Temple and Lehmann bounds for the Debye-screened Cornell potential for bottom–charm mesons in the s wave

In the continuum in three dimensions, H = −0.4∇² + V(r), in GeV and GeV⁻¹, for a reduced mass of 1.25, with V(r) = −0.5e^(−0.2r)/r + (1 − e^(−0.2r)). Bound the lowest level E with ℓ = 0, using N-term polynomials in r times r e^(−0.9r) or in r² times r e^(−0.25r²) as reduced radial functions. Errors are relative to the binding energy below V(∞) = 1.

Bounds are rounded outwards (lower ones down, upper ones up), and Temple's parameter ρ is rounded down. Errors and the gap come from the printed numbers.

Temple's bound, E ≥ ⟨H⟩ − σ²/(ρ − ⟨H⟩) with σ² = ⟨H²⟩ − ⟨H⟩², follows from (H − E)(H − ρ) ≥ 0. It needs a ρ above ⟨H⟩ and no higher than the rest of this sector's spectrum. Interval arithmetic shows V ≥ 0.7711 − 1.248/r. That Coulomb potential, a constant plus 0.4[−b/r] with b = 3.12, adds 0.4[−b²/(2n + 2)²] to that constant for n nodes. It therefore has its second level at 0.7711 + 0.4[−(3.12/4)²] ≈ 0.5277, so take ρ = 0.52. For reference, node counting gives 0.224921902 < E < 0.224921903. The tables give the N-term Ritz upper bound, that state's variance and Temple bound, and Lehmann's lower bound. Brackets give errors from the middle of the node count's interval.

For u = r e^(−0.9r), Hu/u = 0.72/r + 0.676 − 0.5e^(−0.2r)/r − e^(−0.2r). ⟨1/r⟩ = 0.9, ⟨e^(−0.2r)/r⟩ = 0.729 and ⟨e^(−0.2r)⟩ = 0.729, so ⟨H⟩ ≈ 0.230500. The square is 0.5184/r² + 0.97344/r + 0.456976 − 0.72e^(−0.2r)/r² − 2.116e^(−0.2r)/r − 1.352e^(−0.2r) + 0.25e^(−0.4r)/r² + e^(−0.4r)/r + e^(−0.4r), so ⟨H²⟩ ≈ 0.839808 + 0.876096 + 0.456976 − 1.049760 − 1.542564 − 0.985608 + 0.331364 + 0.602479 + 0.547708 ≈ 0.076499 and σ² ≈ 0.023369. Temple subtracts 0.023369/0.28950 ≈ 0.08072.
With u normalized and ru added, the matrices of 1, H and H² are S ≈ [[1, 1.66667], [1.66667, 3.7037]], H ≈ [[0.2305, 0.388667], [0.388667, 1.36995]] and G ≈ [[0.0764995, 0.0134942], [0.0134942, 0.988791]]. From the unrounded entries, Ritz's equation is λ² − 1.00235λ + 0.177890 ≈ 0. Lehmann's bound, the best Temple bound in the span, is the root below ρ of det(G − ρH − λ(H − ρS)), here λ² − 3.49812λ + 0.704282 ≈ 0.
N | Ritz | its σ² | its Temple bound | Lehmann
1 | 0.2305 (0.72%) | 0.0234 | 0.149 (9.8%) | 0.149 (9.8%)
2 | 0.2305 (0.72%) | 0.0255 | 0.142 (11%) | 0.214 (1.4%)
3 | 0.22566 (0.095%) | 0.00232 | 0.2177 (0.93%) | 0.2234 (0.20%)
4 | 0.224939 (0.0022%) | 0.0000897 | 0.22463 (0.038%) | 0.22479 (0.017%)
6 | 0.2249258 (0.00050%) | 0.0000478 | 0.22476 (0.021%) | 0.224898 (0.0031%)
8 | 0.224921917 (1.9×10⁻⁶%) | 7.31×10⁻⁸ | 0.22492166 (0.000031%) | 0.22492177 (0.000017%)
At N = 8 (70 ms), the Ritz state's innermost 1% of probability carries 66% of σ², and its outermost 1% carries 15%. The node count's ρ = 0.644 would take Lehmann's bound to 0.224921821 (0.000011%).

For u = r e^(−0.25r²), Hu/u = 1.6 − 0.1r² − 0.5e^(−0.2r)/r − e^(−0.2r). ⟨r²⟩ = 3, ⟨e^(−0.2r)/r⟩ ≈ 0.626189 and ⟨e^(−0.2r)⟩ ≈ 0.733242, so ⟨H⟩ ≈ 0.253664. The square is 2.56 − 0.32r² + 0.01r⁴ − 1.6e^(−0.2r)/r − 3.2e^(−0.2r) + 0.1r e^(−0.2r) + 0.2r²e^(−0.2r) + 0.25e^(−0.4r)/r² + e^(−0.4r)/r + e^(−0.4r), so ⟨H²⟩ ≈ 2.56000000 − 0.96000000 + 0.15000000 − 1.00190182 − 2.34637404 + 0.11057289 + 0.39571598 + 0.18663859 + 0.49926282 + 0.54684921 ≈ 0.1407636 and σ² ≈ 0.076418. Temple subtracts 0.076418/0.26634 ≈ 0.2869.
Adding r²u gives S ≈ [[1, 3], [3, 15]], H ≈ [[0.253664, 0.768556], [0.768556, 7.19894]] and G ≈ [[0.140764, 0.300773], [0.300773, 5.30697]]. From the unrounded entries, Ritz's equation is λ² − 1.06543λ + 0.205905 ≈ 0. Lehmann's is λ² − 1.24010λ − 0.00873672 ≈ 0.
N | Ritz | its σ² | its Temple bound | Lehmann
1 | 0.254 (3.8%) | 0.0764 | −0.034 (33%) | −0.034 (33%)
2 | 0.254 (3.8%) | 0.0770 | −0.036 (34%) | −0.008 (30%)
3 | 0.236 (1.4%) | 0.0660 | 0.003 (29%) | 0.067 (20%)
4 | 0.2346 (1.2%) | 0.0663 | 0.002 (29%) | 0.069 (20%)
6 | 0.2304 (0.71%) | 0.0611 | 0.019 (27%) | 0.090 (17%)
8 | 0.2286 (0.47%) | 0.0570 | 0.032 (25%) | 0.099 (16%)
At N = 8 (1.6 s), the Ritz state's innermost 1% of probability carries 82% of σ², and its outermost 1% carries 1%.

With ρ = 0.52, the tables give at best 0.22492177 ≤ E ≤ 0.224921917, a gap of 0.000019%.